A spin-2 Bose gas with collision energies 0, 3, 4: bounds for all particle numbers

N bosons of spin f = 2 share one spatial mode, so each has 5 states. With n_F the number of pairs of total spin F = 0, 2, 4,
H = 3 n₂ + 4 n₄.
Bound the ground-state energy E_N for every N, and the energy per pair e = lim 2E_N/N².

After allowing for any numerical error, bounds are rounded outwards (lower ones down, upper ones up).

The energy per pair is linear in the fractions x_F of pairs with each F, and any condensate bounds it from above. In one Zeeman state the x_F are squared Clebsch–Gordan coefficients, and the energies are about 4 for |2⟩, 3.571 for |1⟩ and 2.914 for |0⟩. The lowest has x = (1/5, 2/7, 18/35) and the energy 102/35. Among all superpositions of two Zeeman states, the following have the two lowest interior minima. The state √p |2⟩ + √(1 − p) |−2⟩ has 4 p² + 4 (1 − p)² + (128/35) p(1 − p), which is 102/35 ≤ 2.915 at p = 1/2. The state √p |2⟩ + √(1 − p) |−1⟩ has 4 p² + (25/7) (1 − p)² + (44/7) p(1 − p), which is 24/7 ≤ 3.429 at p = 1/3. A search over all 5 amplitudes finds nothing below the best of these, so e ≤ 2.915, with x ≈ (0.200, 0.286, 0.514).

For k = 1, …, 4, the rank-k multipole's square, N + 2 Σ R_k(F) n_F with the 6j symbol R_k(F) = 5{2 2 F; 2 2 k}, isn't negative. So G_k = Σ R_k(F) x_F ≥ −1/(N − 1), which tends to 0. Minimizing over the x_F under such conditions bounds e from below. Start from e ≥ 0 at x₀ = 1, and each time impose the violated one that gains most.
1. G₁ = (−6 x₀ − 3 x₂ + 4 x₄)/6 is −1 there. Imposing G₁ ≥ 0 gives e ≥ 2.400, at x₀ = 2/5 and x₄ = 3/5. In its place, G₃ (which was −1.0) would give 1.909.
2. G₃ = (−14 x₀ + 8 x₂ + x₄)/14 is −5/14 there. Imposing G₃ ≥ 0 gives e ≥ 2.914, at x₀ = 1/5, x₂ = 2/7 and x₄ = 18/35.
All 4 now hold. As Σ x_F = 1,
3 x₂ + 4 x₄ = 102/35 + (258/175) G₁ + (36/25) G₃,
so for every N, (102/35) N(N − 1) − (102/35) N ≤ 2E_N ≤ (102/35) N(N − 1).

The two sides meet: e = 102/35, against a mean of 17/5 over all pair states. So the condensate |0⟩ is a global minimum, and any other also has G₁ = G₃ = 0. Unrounded, the best condensate has G₁ = 0, G₂ ≈ 0.29, G₃ = 0, G₄ ≈ 0.29.

At finite N, the bounds on E_N are:
N | ≥ (same certificate) | ≥ (linear program at this N) | ≤ (diagonalization) | ≤ (condensate)
9 | 91.8 | 91.8 | 93.3 | 105.0
12 | 174.8 | 174.8 | 174.9 | 192.4
16 | 326.4 | 326.4 | 326.5 | 349.8
24 | 769.3 | 769.3 | 769.4 | 804.4
40 | 2214.8 | 2214.8 | 2214.9 | 2273.2